Is there a gap in a qutrit chain with the moves 01 ↔ 10, 02 ↔ 11 and 12 ↔ 21?

Each site of an infinite chain has the states |0⟩, |1⟩, |2⟩, and H = Σhᵢ, where hᵢ acts on 2 consecutive sites as P₁ + P₂ + P₃ + 2P₄, with orthogonal projectors on
P₁: |01⟩ − 2|10⟩
P₂: 2|02⟩ − 3|11⟩
P₃: |12⟩ + 3|21⟩
P₄: the span of |20⟩, |22⟩
Bound Δ, the infimum of the positive spectrum over all finite defects and domain walls between zero-energy states.

All bounds are rounded outwards (lower ones down, upper ones up). The percentage after “at least” comes from the printed bounds, and is rounded down.

The moves conserve the count N(1) + 2N(2). Up to period 3, the repeating pattern on which no term acts is 0.

Upper bounds. H maps a finite defect in such patterns only to other shapes and positions of it, and any positive level among these is at least Δ (z is the Bloch phase per step, tried at ±1). A search of hundreds of defects for low levels gave this example:
- …000 1 000… only hops, in steps of 1. On it 5H = 5 − 2z − 2z⁻¹. At z = 1 this is 1/5.

On 3 sites, h₁+h₂ splits the strings on which it acts into connected classes:
001 010 100: [[1,−2,0], [−2,5,−2], [0,−2,4]]/5, eigenvalues 0, 3/5, 7/5
002 011 020 101 110: [[20,−30,0,0,0], [−30,58,0,−26,0], [0,0,150,0,−30], [0,−26,0,65,−26], [0,0,−30,−26,97]]/65, characteristic polynomial 4225x⁵ − 25350x⁴ + 52949x³ − 45396x² + 13320x − 72, eigenvalues 0.00551, 0.619, 1.21, 1.63, …
012 021 102 111: [[39,39,−52,0], [39,157,0,−60], [−52,0,144,−60], [0,−60,−60,180]]/130, characteristic polynomial 8450x⁴ − 33800x³ + 42061x² − 16522x + 900, eigenvalues 0.0645, 0.616, 1.38, 1.94
022 112 121 202 211: [[300,−60,0,0,0], [−60,103,39,0,0], [0,39,130,0,39], [0,0,0,300,−60], [0,0,39,−60,207]]/130, eigenvalues 0.471, 1.01, 1.53, 2.44, …
120 201 210: [[21,0,3], [0,22,−4], [3,−4,17]]/10, characteristic polynomial 25x³ − 150x² + 292x − 183, eigenvalues 1.38, 2.13, 2.49
122 212 221: [[21,3,0], [3,10,3], [0,3,29]]/10, characteristic polynomial 100x³ − 600x² + 1091x − 564, eigenvalues 0.882, 2.17, 2.95
200: 2
220 (and 1 more with this spectrum): 4

Lower bounds. Let εₘ be the least nonzero level of m consecutive terms with open ends. Terms more than 1 apart commute, so their products are ≥ 0, and ‖h‖ ≤ 2. Squaring the block and adding its translates, as Knabe did, then gives Δ ≥ (mεₘ − 2)/(m − 1), which no length below makes positive. A semidefinite program also finds a γ for which H² − γH splits into positive m-term pieces and positive distant products, so Δ ≥ γ.
m | largest matrix | εₘ ≥ | in the class of | unknowns in the program | γ | seconds
2 | 5 | 0.00550 | 002 | 5 | fails (≈ −0.82) | 0.01
3 | 12 | 0.00581 | 0002 | 58 | 0.199999 | 0.04
4 | 30 | 0.00582 | 00002 | – | not run | 0.01
5 | 76 | 0.00582 | 000002 | – | not run | 0.03
6 | 196 | 0.00582 | 0000002 | – | not run | 0.1

A short certificate, checked exactly, is M = (5/6){h₁,h₂} + (1/6){h₂,h₃} + {h₁,h₃} + ΣᵢΣ_P aᵢ(P) g(P) Pᵢ ≥ 0, where h = Σg(P) P:
projector | g | a₁, a₂, a₃ | g − Σa
P₁ | 1 | 1/3, 2/5, 1/15 | 1/5
P₂ | 1 | 0, 1/2, 3/10 | 1/5
P₃ | 1 | −1/2, 1/2, 4/5 | 1/5
P₄ | 2 | 1/3, 4/3, 2/15 | 1/5
The anticommutators have total weight 1 at each distance up to 2, as in H², and farther terms commute and have products ≥ 0. So the translates of M add up to at most H² − (1/5)H, and Δ ≥ 1/5. On the tightest classes of connected states on which a term acts, M is
0001 0010 0100 1000: [[1,−3,2,0], [−3,14,−21,10], [2,−21,49,−30], [0,10,−30,20]]/75, characteristic polynomial x²(225x² − 252x + 23), eigenvalues 0 (×2), (42 − √1189)/75, (42 + √1189)/75
the 9 strings connected to 0002: eigenvalues 0.0000229, 0.00541, 0.165, 0.280, …
the 12 strings connected to 0012: eigenvalues 0.0150, 0.0177, 0.296, 0.480, …
the 9 strings connected to 0022: eigenvalues 0.0340, 0.275, 0.546, 0.665, …

The certificate meets the defect's level, so Δ = 1/5 exactly. The level ε₆ ≤ 0.00583, with ≈0, ≈0, <1, 3, 55, 42% of its energy on successive terms, lies at least 97% below Δ: the ends put it inside the bulk gap.